30 free fermions in a polyomino of 15 squares

· · · A · ·
· · · B · ·
C D E F G H
· I J K L ·
· M N O · ·

A to O are unit squares. Spinless fermions fill the lowest 30 levels λₙ of the continuum −∇² in their union, which has hard walls. Bound each level and the total energy. Do these levels obey Pólya's conjecture?

Bounds are rounded outwards (lower ones down, upper ones up), and the levels' ratios to Pólya's bound are rounded down. Gaps and percentages come from the printed bounds.

With area 15, the Li–Yau bound on the sum is 2π×30²/15 ≥ 376.9. Cutting the region into rectangles, and freeing each side that isn't entirely wall, lowers every level. A rectangle's levels are π² times the sum of (half-waves/length)² along x and y:

piece | size | hard on | levels/π²
AB | 1×2 | left, right, top | 1 + (1/4)² = 17/16; 1 + (3/4)² = 25/16; too high: 1 + (5/4)² = 41/16
C | 1×1 | left, bottom, top | (1/2)² + 1 = 5/4; too high: (3/2)² + 1 = 13/4
DEFIJKMNO | 3×3 | bottom | 0 + (1/6)² = 1/36; (1/3)² + (1/6)² = 5/36; 0 + (1/2)² = 1/4; (1/3)² + (1/2)² = 13/36; (2/3)² + (1/6)² = 17/36; 0 + (5/6)² = 25/36; (2/3)² + (1/2)² = 25/36; (1/3)² + (5/6)² = 29/36; 1 + (1/6)² = 37/36; (2/3)² + (5/6)² = 41/36; 1 + (1/2)² = 5/4; 0 + (7/6)² = 49/36; (1/3)² + (7/6)² = 53/36; 1 + (5/6)² = 61/36; (2/3)² + (7/6)² = 65/36; (4/3)² + (1/6)² = 65/36; (4/3)² + (1/2)² = 73/36; 0 + (3/2)² = 9/4; (1/3)² + (3/2)² = 85/36; 1 + (7/6)² = 85/36; (4/3)² + (5/6)² = 89/36; too high: (2/3)² + (3/2)² = 97/36
GH | 2×1 | right, top | (1/4)² + (1/2)² = 5/16; (3/4)² + (1/2)² = 13/16; (5/4)² + (1/2)² = 29/16; (1/4)² + (3/2)² = 37/16; too high: (3/4)² + (3/2)² = 45/16
L | 1×1 | right, bottom | (1/2)² + (1/2)² = 1/2; (1/2)² + (3/2)² = 5/2; (3/2)² + (1/2)² = 5/2; too high: (3/2)² + (3/2)² = 9/2

Hard partitions raise every level:

piece | size | levels/π²
AB, GL | 1×2 | 1 + (1/2)² = 5/4; 1 + 1 = 2; 1 + (3/2)² = 13/4; too high: 2² + (1/2)² = 17/4
C, H | 1×1 | 1 + 1 = 2; too high: 1 + 2² = 5
DEFIJKMNO | 3×3 | (1/3)² + (1/3)² = 2/9; (1/3)² + (2/3)² = 5/9; (2/3)² + (1/3)² = 5/9; (2/3)² + (2/3)² = 8/9; (1/3)² + 1 = 10/9; 1 + (1/3)² = 10/9; (2/3)² + 1 = 13/9; 1 + (2/3)² = 13/9; (1/3)² + (4/3)² = 17/9; (4/3)² + (1/3)² = 17/9; 1 + 1 = 2; (2/3)² + (4/3)² = 20/9; (4/3)² + (2/3)² = 20/9; 1 + (4/3)² = 25/9; (4/3)² + 1 = 25/9; (1/3)² + (5/3)² = 26/9; (5/3)² + (1/3)² = 26/9; (2/3)² + (5/3)² = 29/9; (5/3)² + (2/3)² = 29/9; (4/3)² + (4/3)² = 32/9; 1 + (5/3)² = 34/9; (5/3)² + 1 = 34/9; too high: (1/3)² + 2² = 37/9

Crouzeix–Raviart levels μₙ on triangles of diameter at most h give 1/λₙ ≤ 1/μₙ + (0.1893h)² (Liu). This proves λ₃₄ ≥ 36.9, which lets the Lehmann–Goerisch method turn 33 piecewise polynomial Ritz functions into lower bounds. Level by level, there are four lower bounds and two upper ones:

n | ≥ cut | ≥ enclosing 6×5 box | ≥ Liu | ≥ Lehmann | ≤ Ritz | ≤ partitioned
1 | 0.27 | 0.66 | 1.86 | 1.86881 | 1.86882 | 2.20
2 | 1.37 | 1.49 | 3.79 | 3.81857 | 3.81859 | 5.49
3 | 2.46 | 1.85 | 5.18 | 5.21071 | 5.21072 | 5.49
4 | 3.08 | 2.67 | 6.50 | 6.53699 | 6.53701 | 8.78
5 | 3.56 | 2.86 | 7.77 | 7.83841 | 7.83844 | 10.97
6 | 4.66 | 3.82 | 9.49 | 9.56284 | 9.56287 | 10.97
7 | 4.93 | 4.04 | 9.89 | 9.96599 | 9.96602 | 12.34
8 | 6.85 | 4.64 | 11.36 | 11.42609 | 11.42611 | 12.34
9 | 6.85 | 4.78 | 12.09 | 12.17752 | 12.17754 | 14.26
10 | 7.95 | 5.96 | 12.51 | 12.58789 | 12.58791 | 14.26
11 | 8.01 | 6.02 | 12.86 | 12.94742 | 12.94745 | 18.65
12 | 10.14 | 6.59 | 15.15 | 15.26414 | 15.26417 | 18.65
13 | 10.48 | 7.24 | 15.77 | 15.89023 | 15.89026 | 19.74
14 | 11.24 | 7.41 | 15.93 | 16.04474 | 16.04477 | 19.74
15 | 12.33 | 7.93 | 17.42 | 17.57298 | 17.57301 | 19.74
16 | 12.33 | 8.43 | 18.53 | 18.69128 | 18.69131 | 19.74
17 | 13.43 | 8.78 | 19.60 | 19.73920 | 19.73921 | 19.74
18 | 14.53 | 10.14 | 20.25 | 20.44879 | 20.44885 | 21.94
19 | 15.42 | 10.26 | 20.74 | 20.92362 | 20.92366 | 21.94
20 | 16.72 | 10.40 | 22.89 | 23.17350 | 23.17362 | 27.42
21 | 17.82 | 10.70 | 23.65 | 23.91229 | 23.91242 | 27.42
22 | 17.82 | 10.96 | 24.41 | 24.65439 | 24.65458 | 28.52
23 | 17.88 | 11.44 | 26.05 | 26.37586 | 26.37607 | 28.52
24 | 20.01 | 12.33 | 26.78 | 27.06538 | 27.06571 | 31.81
25 | 22.20 | 13.17 | 28.11 | 28.49740 | 28.49772 | 31.81
26 | 22.82 | 13.42 | 28.64 | 29.02013 | 29.02064 | 32.08
27 | 23.30 | 13.82 | 28.87 | 29.25912 | 29.25962 | 32.08
28 | 23.30 | 14.25 | 30.71 | 31.13273 | 31.13369 | 35.10
29 | 24.39 | 14.48 | 31.13 | 31.56031 | 31.56152 | 37.29
30 | 24.67 | 15.01 | 32.62 | 33.08697 | 33.08957 | 37.29

Below, bracketing sums the cut and partitioned columns, and the finer Liu row and the last row sum theirs. The other rows are separate runs. Rows with a polynomial degree use Lehmann–Goerisch and Ritz, on meshes that are plain or graded towards the re-entrant corners. Liu's totals are compared with the last upper bound.

method | size | total ≥ | total ≤ | gap/upper | time
bracketing | 5 and 5 pieces | 380 | 627 | 39% | –
Liu, h = 0.35 | 676 edges | 473.8 | – | 13% | 0.1 s
Liu, h = 0.088 | 11344 edges | 540.5 | – | 1.1% | 2.8 s
degree 2 | 197 functions | no bound, as Ritz value 33 is 39.73 | 574.1 | – | 20 ms
degree 3 | 475 functions | 526 | 549 | 4.2% | 70 ms
degree 3, graded | 985 functions | 536 | 548 | 2.2% | 0.1 s
degree 5, graded | 4291 functions | 546.2543 | 546.2619 | 0.0014% | 0.6 s

Pólya's λₙ ≥ 4πn/15 holds for all 30: in order, the levels are at least 2.23, 2.27, 2.07, 1.95, 1.87, 1.90, 1.69, 1.70, 1.61, 1.50, 1.40, 1.51, 1.45, 1.36, 1.39, 1.39, 1.38, 1.35, 1.31, 1.38, 1.35, 1.33, 1.36, 1.34, 1.36, 1.33, 1.29, 1.32, 1.29, 1.31 times as high. Summed, it would give 389.5, or 71% of the last upper bound.